The three lowest ³S levels of He, with the nucleus screened at κ = 0.006

Two electrons move in continuous space around a fixed nucleus of charge 2. In atomic units,
H = p₁²/2 + p₂²/2 − 2exp(−0.006r₁)/r₁ − 2exp(−0.006r₂)/r₂ + 1/r₁₂.
The ³S sector has L = 0, even parity and antisymmetry in the positions of 1 and 2. Its continuum starts at E∞, the screened 1s energy of He⁺. Enclose its lowest levels E₁ ≤ E₂ ≤ E₃, relative to the binding energies Bₖ = E∞ − Eₖ, taking the bound on E₄ from a homotopy.

Bounds and the final ranges are rounded outwards (lower ends down, upper ends up), but Ritz values along the path to the nearest. Gaps, shortfalls and margins come from the printed numbers, unless stated otherwise.

The start. Dropping 1/r₁₂ leaves H(0), two electrons in −2exp(−0.006r)/r. Counting nodes in interval arithmetic gives −1.98802694626 ≤ E∞ ≤ −1.98802694620. Every other orbital lies above −0.49, and twice that exceeds E∞, so below E∞ one electron stays in 1s. Screening raises a level by between 0 and 0.012:
orbital | Coulomb | screened ≥ | Coulomb + 0.012
2s | −0.500000 | −0.488108 | −0.488000
3s | −0.222222 | −0.210463 | −0.210222
4s | −0.125000 | −0.113423 | −0.113000
5s | −0.080000 | −0.068650 | −0.068000
6s | −0.055556 | −0.044476 | −0.043556
7s | −0.040816 | −0.030046 | −0.028816
8s | −0.031250 | −0.020822 | −0.019250
9s | −0.024691 | −0.014636 | −0.012691
10s | −0.020000 | −0.010344 | −0.008000
11s | −0.016529 | −0.007296 | −0.004529
12s | −0.013889 | −0.005097 | −0.001889
Adding E∞, the lowest ³S levels of H(0) are at least −2.47614 (1s2s), −2.19849 (1s3s), −2.10145 (1s4s), −2.05668 (1s5s), −2.03251 (1s6s), −2.01808 (1s7s), −2.00885 (1s8s), −2.00267 (1s9s), −1.99838 (1s10s), −1.99533 (1s11s) and −1.99313 (1s12s).

The homotopy. H(t) = H(0) + t/r₁₂ increases with t, so a lower bound on a level holds for all later t. Each step picks a t at which level j is still under the known bound ρ on level j + 1, and bounds level j by Temple's inequality, Eⱼ ≥ ⟨H⟩ − σ²/(ρ − ⟨H⟩), for a function of 117 terms with variance σ². It starts from H(0)'s level 11, and rounds each bound down:
t | known | ⟨H(t)⟩ | σ² | new
0.15 | E₁₁ ≥ −1.99313 | −1.993208 | 7.11e-9 | E₁₀ ≥ −1.9933
0.295 | E₁₀ ≥ −1.9933 | −1.993444 | 2.76e-8 | E₉ ≥ −1.99364
0.435 | E₉ ≥ −1.99364 | −1.993898 | 6.16e-8 | E₈ ≥ −1.99414
0.58 | E₈ ≥ −1.99414 | −1.994476 | 1.14e-7 | E₇ ≥ −1.99482
0.73 | E₇ ≥ −1.99482 | −1.995245 | 1.895e-7 | E₆ ≥ −1.9957
0.89 | E₆ ≥ −1.9957 | −1.996176 | 2.99e-7 | E₅ ≥ −1.99681
1 | E₅ ≥ −1.99681 | −1.999765 | 5.04e-7 | E₄ ≥ −1.99994
So the index falls from 11 to 4, and that level's Ritz value at t = 1 is −1.99977.

The lowest Ritz values along the path, in the homotopy's space of 117 terms:
t | E₁ | E₂ | E₃ | E₄ | E₅
0 | −2.47613 | −2.19849 | −2.10145 | −2.05668 | −2.03250
0.25 | −2.38518 | −2.15369 | −2.07519 | −2.03951 | −2.02045
0.5 | −2.30044 | −2.11306 | −2.05166 | −2.02426 | −2.00982
0.75 | −2.22232 | −2.07678 | −2.03097 | −2.01098 | −2.00065
1 | −2.15141 | −2.04510 | −2.01325 | −1.99977 | −1.99301

Temple and Lehmann. Take the bound on E₄ as ρ = −1.99994. No level lies between E₃ and ρ, so (H − E₃)(H + 1.99994) ≥ 0. Any ψ with ⟨H⟩ < −1.99994 and variance σ² then gives E₃ ≥ ⟨H⟩ − σ²/(−1.99994 − ⟨H⟩). Temple's bound uses the third Rayleigh–Ritz function, and Lehmann's the function that maximizes the right-hand side, among
ψ = P(Ω) exp(−2r₁ − 0.33r₂) + P(Ω − 2) exp(−3r₁ − 3r₂) − (1 ↔ 2),
where each P(n) is any polynomial of degree n in r₁, r₂, r₁₂ (absent for n < 0). The table gives the Ritz upper bound, that function's variance, the two lower bounds, and the gap from Lehmann to Ritz.
Ω | terms | Ritz | σ² | Temple | Lehmann | gap/B₃ | seconds
1 | 4 | 0.113 | 2.07 | – | – | – | 0.03
2 | 10 | −1.868 | 0.509 | – | – | – | 0.05
3 | 21 | −2.0116 | 0.00149 | −2.14 | −2.023 | 0.45 | 0.2
4 | 38 | −2.01308 | 4.97e-4 | −2.051 | −2.0142 | 0.044 | 0.3
5 | 63 | −2.01324 | 1.68e-5 | −2.0146 | −2.01338 | 0.0056 | 1
6 | 97 | −2.013248 | 4.58e-6 | −2.01360 | −2.013278 | 0.0012 | 2
7 | 142 | −2.0132491 | 2.50e-7 | −2.013268 | −2.0132535 | 1.7e-4 | 4
8 | 199 | −2.01324914 | 6.38e-8 | −2.0132540 | −2.01324977 | 2.5e-5 | 8
Up to Ω = 2 the Ritz value exceeds −1.99994, so no lower bound is given. At Ω = 3, by the unrounded values, Lehmann gives up about 1.8e-4 in ⟨H⟩ to cut σ² from 0.00149 to 1.28e-4. Interval arithmetic certifies −2.01324977 ≤ E₃ ≤ −2.01324914, and the upper bound gives the scale B₃ ≈ 0.02522.

A certificate of 10 terms:
ψ = (1 − 1.87r₂ − 0.196r₁₂ + 0.399r₂² + 0.0134r₁r₂ − 0.0136r₁r₁₂ + 0.0272r₁₂² − 0.00102r₁₂³ − 0.00167r₂⁴) exp(−2r₁ − 0.33r₂) + (0.699r₂r₁₂) exp(−3r₁ − 3r₂) − (1 ↔ 2)
has ⟨H⟩ ≈ −2.01303 and σ² ≈ 5.42e-5. Subtracting 5.42e-5/0.01309 gives E₃ ≥ −2.0172, which is 0.16 B₃ short of the upper bound. Refitting without each term in turn, with unrounded coefficients, multiplies the shortfall by 5.3, 6.4, 3.3, 6.9, 1.1, 1.1, 2.7, 2.0, 8.6, 1.4.

What mattered for E₃. With the space at Ω = 6 restricted in one way at a time, the unrounded bounds lie this far from the unrounded Ritz value at Ω = 8, in units of B₃:
restriction | terms | Ritz above | Lehmann below
full space | 97 | 1.9e-5 | 0.0011
without exp(−3r₁ − 3r₂) | 84 | 3.9e-5 | 0.0070
no r₁₂ in P | 34 | 0.0029 | 0.11
even powers of r₁₂ in P | 58 | 4.4e-4 | 0.082
P linear in r₁₂ | 59 | 4.4e-5 | 0.016
P quadratic in r₁₂ | 76 | 2.0e-5 | 0.0019

Level 2. The lower bound on E₃, rounded down, now serves as ρ = −2.0133, with
ψ = P(Ω) exp(−2r₁ − 0.43r₂) + P(Ω − 2) exp(−3r₁ − 3r₂) − (1 ↔ 2).
Ω | terms | Ritz | σ² | Temple | Lehmann | gap/B₂ | seconds
1 | 4 | −1.915 | 0.485 | – | – | – | 0.03
2 | 10 | −2.0444 | 5.02e-4 | −2.061 | −2.0508 | 0.11 | 0.05
3 | 21 | −2.04504 | 1.74e-4 | −2.0506 | −2.0462 | 0.020 | 0.2
4 | 38 | −2.04510 | 9.76e-6 | −2.04541 | −2.04528 | 0.0032 | 0.3
5 | 63 | −2.045101 | 3.32e-6 | −2.04521 | −2.045137 | 6.3e-4 | 0.9
6 | 97 | −2.0451014 | 7.35e-7 | −2.045125 | −2.0451090 | 1.3e-4 | 2
7 | 142 | −2.04510142 | 1.19e-7 | −2.0451052 | −2.04510231 | 1.6e-5 | 4
8 | 199 | −2.04510143 | 1.36e-8 | −2.04510186 | −2.04510154 | 1.9e-6 | 8
Up to Ω = 1 the Ritz value exceeds −2.0133, so no lower bound is given. At Ω = 2, by the unrounded values, Lehmann gives up about 7.2e-5 in ⟨H⟩ to cut σ² from 5.02e-4 to 1.99e-4. So −2.04510154 ≤ E₂ ≤ −2.04510143, and the upper bound gives the scale B₂ ≈ 0.05707.

A certificate of 9 terms:
ψ = (1 − 1.5r₂ − 0.13r₁₂ + 0.25r₂² + 0.025r₁r₂ − 0.025r₁r₁₂ + 0.014r₁₂² + 0.001r₂³r₁₂ − 0.00055r₂²r₁₂²) exp(−2r₁ − 0.43r₂) − (1 ↔ 2)
has ⟨H⟩ ≈ −2.04507 and σ² ≈ 1.37e-4. Subtracting 1.37e-4/0.03177 gives E₂ ≥ −2.0494, which is 0.075 B₂ short of the upper bound. Refitted without each term in turn, the shortfall grows by factors of 4.6, 5.2, 3.0, 3.7, 1.3, 1.3, 1.9, 1.5, 1.5.

Uncertified moments of three trial functions for E₂, where a cusp is the mean logarithmic slope of ψ at contact:
function | Ritz, Ω = 2 | Lehmann, Ω = 2 | Ritz, Ω = 8
⟨r₁⟩ = ⟨r₂⟩ | 5.446 | 5.415 | 5.869
⟨r₁₂⟩ | 10.18 | 10.12 | 11.02
⟨1/r₁₂⟩ | 0.1275 | 0.1292 | 0.1171
cusp in r₁ (Kato's value: −2) | −2.006 | −2.001 | −2.000

Level 1. The lower bound on E₂, rounded down, now serves as ρ = −2.046, with
ψ = P(Ω) exp(−2r₁ − 0.85r₂) + P(Ω − 2) exp(−3r₁ − 3r₂) − (1 ↔ 2).
Ω | terms | Ritz | σ² | Temple | Lehmann | gap/B₁ | seconds
0 | 1 | −1.89 | 1.08 | – | – | – | 0.02
1 | 4 | −2.140 | 0.0281 | −2.44 | −2.209 | 0.42 | 0.03
2 | 10 | −2.1506 | 0.00270 | −2.177 | −2.1532 | 0.016 | 0.06
3 | 21 | −2.15136 | 3.72e-4 | −2.1549 | −2.15155 | 0.0012 | 0.2
4 | 38 | −2.151409 | 1.065e-5 | −2.15152 | −2.151425 | 9.8e-5 | 0.5
6 | 97 | −2.15141140 | 1.156e-7 | −2.1514125 | −2.15141190 | 3.1e-6 | 2
8 | 199 | −2.1514114048 | 1.57e-9 | −2.151411420 | −2.1514114118 | 4.3e-8 | 8
Up to Ω = 0 the Ritz value exceeds −2.046, so no lower bound is given. At Ω = 2, by the unrounded values, Lehmann gives up about 0.0011 in ⟨H⟩ to cut σ² from 0.00270 to 3.86e-4. So −2.1514114118 ≤ E₁ ≤ −2.1514114048, and the upper bound gives the scale B₁ ≈ 0.1634.

A certificate of 8 terms:
ψ = (1 + 1.2r₁ + 0.36r₁₂ + r₂² − 0.71r₁r₂ + 0.29r₁r₁₂ + 0.037r₁r₂r₁₂ − 0.0029r₂r₁₂²) exp(−2r₁ − 0.85r₂) − (1 ↔ 2)
has ⟨H⟩ ≈ −2.14958 and σ² ≈ 4.05e-4. Subtracting 4.05e-4/0.10358 gives E₁ ≥ −2.1535, which is 0.013 B₁ short of the upper bound. Refitted without each term in turn, the shortfall grows by factors of 5.8, 5.0, 7.0, 1000, 7.1, 2.7, 1.7, 1.1.

Where the slack in E₁ is. By quadrature, each range of the larger distance holds these shares of the Ritz function's probability and variance:
max(r₁, r₂) | probability at Ω = 6 | σ² at Ω = 2 | σ² at Ω = 6
below 0.2 | < 0.1% | 1.5% | 2.0%
0.2 to 1 | 0.1% | 42.1% | 18.7%
1 to 4 | 47.5% | 42.4% | 67.3%
4 to 10 | 51.6% | 13.6% | 11.0%
above 10 | 0.8% | 0.4% | 1.0%

What the starting level buys:
start at t = 0 | steps in t | E₄ ≥ | margin over E₃'s upper bound, in B₃
E₄ ≥ −2.05668 | none | −2.05668 | too low
E₅ ≥ −2.03251 | 0.35 | −2.03369 | too low
E₆ ≥ −2.01808 | 0.295, 0.585 | −2.02037 | too low
E₇ ≥ −2.00885 | 0.25, 0.495, 0.745 | −2.01202 | 0.049
E₈ ≥ −2.00267 | 0.22, 0.43, 0.64, 0.86 | −2.00651 | 0.27
E₉ ≥ −1.99838 | 0.19, 0.375, 0.56, 0.75, 0.945 | −2.00272 | 0.42
E₁₀ ≥ −1.99533 | 0.17, 0.33, 0.495, 0.655, 0.83, 1 | −2.00023 | 0.52
E₁₁ ≥ −1.99313 | 0.15, 0.295, 0.435, 0.58, 0.73, 0.89, 1 | −1.99994 | 0.53

What follows. One unit of energy is about 27.211 eV, and the approximate values come from the lower ends. The last 2 columns show how far each lower bound falls short of the best upper one, divided by that level's scale.
k | Bₖ | ≈ Bₖ in eV | H(0) | Lehmann
1 | 0.1633844585 to 0.1633844656 | 4.45 | 2.0 | 4.3e-8
2 | 0.05707448 to 0.05707460 | 1.55 | 2.7 | 1.9e-6
3 | 0.02522219 to 0.02522283 | 0.686 | 3.5 | 2.5e-5
The fourth ³S level is bound by at most 0.012.